Is there a gap in a chain of 4 species with biased exchange?

Each site of an infinite chain has the states |0⟩, |1⟩, |2⟩, |3⟩, and H = Σhᵢ, where hᵢ acts on 2 consecutive sites as 3P₁ + 2P₂ + 3P₃ + P₄ + 2P₅, with orthogonal projectors on
P₁: |01⟩ − 3|10⟩
P₂: |02⟩ − 4|20⟩
P₃: |03⟩ − 3|30⟩
P₄: |13⟩ − 4|31⟩
P₅: |23⟩ − 4|32⟩
Bound Δ, the infimum of the positive spectrum over all finite defects and domain walls between zero-energy states.

All bounds are rounded outwards (lower ones down, upper ones up). The percentage after “at least” comes from the printed bounds, and is rounded down.

The moves conserve the counts N(1), N(2) and N(3). Up to period 3, the repeating patterns on which no term acts are 0, 1, 2, 3, 12, 112 and 122.

Upper bounds. H maps a finite defect in such patterns only to other shapes and positions of it, and any positive level among these is at least Δ (z is the Bloch phase per step, tried at ±1). A search of hundreds of defects for low levels gave these examples:
- …000 1 000… only hops, in steps of 1. On it 10H = 30 − 9z − 9z⁻¹. At z = 1 this is 6/5.
- …000 2 000… only hops, in steps of 1. On it 17H = 34 − 8z − 8z⁻¹. At z = 1 this is 18/17.
- …111 3 111… only hops, in steps of 1. On it 17H = 17 − 4z − 4z⁻¹. At z = 1 this is 9/17.

On 3 sites, h₁+h₂ splits the strings on which it acts into connected classes. Those with the lowest nonzero levels are:
002 020 200 (and 3 more with this spectrum): [[2,−8,0], [−8,34,−8], [0,−8,32]]/17, eigenvalues 0, 26/17, 42/17
013 031 103 130 301 310: [[61,−40,−153,0,0,0], [−40,211,0,0,−153,0], [−153,0,510,−153,0,0], [0,0,−153,469,0,−40], [0,−153,0,0,510,−153], [0,0,0,−40,−153,619]]/170, characteristic polynomial x(10x − 21)(10x − 39)(100x³ − 800x² + 1819x − 1038), eigenvalues 0, 0.863, 21/10, 2.73, 39/10, …
023 032 203 230 302 320: [[40,−80,−80,0,0,0], [−80,371,0,0,−153,0], [−80,0,371,−153,0,0], [0,0,−153,479,0,−80], [0,−153,0,0,479,−80], [0,0,0,−80,−80,640]]/170, characteristic polynomial x(289x² − 1445x + 1543)(289x³ − 2601x² + 7323x − 6300), eigenvalues 0, (85 − 9√13)/34, 1.65, 3.13, (85 + 9√13)/34, …
113 131 311 (and 1 more with this spectrum): [[1,−4,0], [−4,17,−4], [0,−4,16]]/17, eigenvalues 0, 13/17, 21/17
123 132 312 (and 1 more with this spectrum): [[2,−8,0], [−8,33,−4], [0,−4,16]]/17, characteristic polynomial x(289x² − 867x + 546), eigenvalues 0, (51 − √417)/34, (51 + √417)/34

Lower bounds. Let εₘ be the least nonzero level of m consecutive terms with open ends. Terms more than 1 apart commute, so their products are ≥ 0, and ‖h‖ ≤ 3. Squaring the block and adding its translates, as Knabe did, then gives Δ ≥ (mεₘ − 3)/(m − 1), which no length below makes positive. Gosset and Mozgunov's weights j(m + 1 − j) on the terms give (35/32)(ε₅ − 3/7) at m = 5. A semidefinite program also finds a γ for which H² − γH splits into positive m-term pieces and positive distant products, so Δ ≥ γ.
m | largest matrix | εₘ ≥ | in the class of | Gosset–Mozgunov | unknowns in the program | γ | seconds
2 | 6 | 13/17 | 113 | none | 5 | 0.529411 | 0.04
3 | 12 | 0.6672 | 1113 | none | – | not run | 0.02
4 | 30 | 0.6192 | 11113 | 4/175 | – | not run | 0.06
5 | 90 | 0.5924 | 111113 | 0.179 | – | not run | 0.2

A short certificate, checked exactly, is M = {h₁,h₂} + ΣᵢΣ_P aᵢ(P) g(P) Pᵢ ≥ 0, where h = Σg(P) P:
projector | g | a₁, a₂ | g − Σa
P₁, P₃ | 3 | 3/2, 33/34 | 9/17
P₂ | 2 | 2/3, 41/51 | 9/17
P₄ | 1 | 4/17, 4/17 | 9/17
P₅ | 2 | 1/2, 33/34 | 9/17
The anticommutators have total weight 1 at distance 1, as in H², and farther terms commute and have products ≥ 0. So the translates of M add up to at most H² − (9/17)H, and Δ ≥ 9/17. On each class of connected states on which a term acts, M is
001 010 100 (and 3 more with this spectrum): [[495,−1944,1377], [−1944,7974,−6426], [1377,−6426,6885]]/1700, eigenvalues 0, 0.630, 8.40
002 020 200 (and 1 more with this spectrum): [[82,−376,192], [−376,1764,−1040], [192,−1040,1088]]/867, eigenvalues 0, 0.398, 2.99
012 102 120: eigenvalues 0, 0.858, 5.89
013 031 103 130 301 310: eigenvalues 0, 0.0323, 0.630, 3.55, 8.40, …
021 201 210: [[80,−464,432], [−464,2729,−2619], [432,−2619,2673]]/1020, eigenvalues 0, 0.0846, 5.29
023 032 203 230 302 320: eigenvalues 0, 0.106, 0.686, 4.86, 6.51, …
113 131 311 (and 1 more with this spectrum): [[4,−20,16], [−20,100,−80], [16,−80,64]]/289, eigenvalues 0 (×2), 168/289
123 132 312: [[33,−140,32], [−140,596,−144], [32,−144,64]]/289, characteristic polynomial x(4913x² − 11781x + 1092), eigenvalues 0, 0.0966, 2.30
213 231 321: [[4,−24,32], [−24,145,−196], [32,−196,272]]/289, eigenvalues 0, 0.00903, 1.45
223 232 322 (and 1 more with this spectrum): [[33,−148,64], [−148,673,−324], [64,−324,272]]/289, eigenvalues 0, 0.326, 3.06

The certificate meets the last defect's level, so Δ = 9/17 exactly. The level ε₅ exceeds Δ by at least 11%.